A stack of three layers of electrons and holes

Fermions with the Coulomb interaction fill parallel planes, each with density 1/(πr_s²) and a neutralizing background in that plane, with no tunnelling. In Hartree units, we bound the ground-state energy per particle, ε, for d = 2, 4 and 8.

Layer | Height z | Charge | r_s | Flavours | Principal masses
1 | 0 | −1 | 8 | 6 | 1, 9
2 | d | −1 | 4 | 2 | 1
3 | 3d | 1 | 8 | 2 | 1, 4

Bounds on ε are rounded outwards (lower ones down, upper ones up). Gaps and the trial's gain come from the printed numbers.

A layer with ν flavours has kinetic energy at least t = 1/(ν m r_s²), and its Fermi sea has the exchange energy −8/(3π√ν r_s), with m the masses' geometric mean and exchange reduced by the ellipse. From above, each layer is independently a sea, a polarized sea or a crystal (a polarized determinant of Gaussians on a triangular lattice). Let x be its share of the particles.

Layer | Share x | t | Exchange | Best state | Kinetic | Potential
1 | 1/6 | 0.000868 | −0.0403 | crystal | 0.0174 | −0.1243
2 | 4/6 | 0.0312 | −0.150 | crystal | 0.0787 | −0.2292
3 | 1/6 | 0.00391 | −0.0728 | crystal | 0.0169 | −0.1218
So Σxt = 0.0216 and ε ≤ −0.135.

From below (Onsager, Lieb–Narnhofer), smear each charge of layer i, and its background, over a ball of radius Rᵢ, and let zᵢⱼ be the layers' distances. By Newton's theorem that can only lower repulsion, and leaves attraction alone if Rᵢ + Rⱼ ≤ zᵢⱼ. The smeared energy is positive, once the self-energies 3x/(5R) are added. A sheet's potential is −2πn|z|, so unsmearing the backgrounds costs xᵢ⟨|zᵢⱼ + h − h′| − zᵢⱼ⟩/r_s,j² for each ordered pair of layers, h and h′ being heights in their balls. Within a layer that's 18xR/(35r_s²). For hollow shells 3/5 and 18/35 become 1/2 and 2/3.

d = 2 | 1 | 2 | 3
R | 4.18 | 2.47 | 1.53
R/r_s | 0.52 | 0.62 | 0.19
self-energy | 0.0239 | 0.1619 | 0.0654
own background | 0.0056 | 0.0529 | 0.0020
Opposite charges about touch for 2–3 (2.47 + 1.53 ≤ 4). The overlap 1–2 (4.18 + 2.47 > 2) costs 0.0088. So ε ≥ 0.0216 − 0.2512 − 0.0605 − 0.0088, which certifies −0.299.

d = 4 | 1 | 2 | 3
R | 5.2 | 3.8 | 4.2
R/r_s | 0.65 | 0.95 | 0.53
self-energy | 0.0192 | 0.1053 | 0.0238
own background | 0.0070 | 0.0814 | 0.0056
Opposite charges about touch for 2–3 (3.8 + 4.2 ≤ 8). The overlap 1–2 (5.2 + 3.8 > 4) costs 0.0041. So ε ≥ 0.0216 − 0.1483 − 0.0940 − 0.0041, which certifies −0.225.

d = 8 | 1 | 2 | 3
R | 7.5 | 4.3 | 8.6
R/r_s | 0.94 | 1.1 | 1.1
self-energy | 0.0133 | 0.0930 | 0.0116
own background | 0.0100 | 0.0921 | 0.0115
The overlap 1–2 (7.5 + 4.3 > 8) costs 0.0005. So ε ≥ 0.0216 − 0.1179 − 0.1136 − 0.0005, which certifies −0.211.

ε ≥ | d = 2 | d = 4 | d = 8
equal shells | −0.295 (R = 2) | −0.235 (R = 3.7) | −0.229 (R = 4)
unequal shells | −0.281 | −0.230 | −0.220
unequal balls | −0.299 | −0.225 | −0.211
best gap/0.157, the trial's gain over Σxt | 93% | 57% | 48%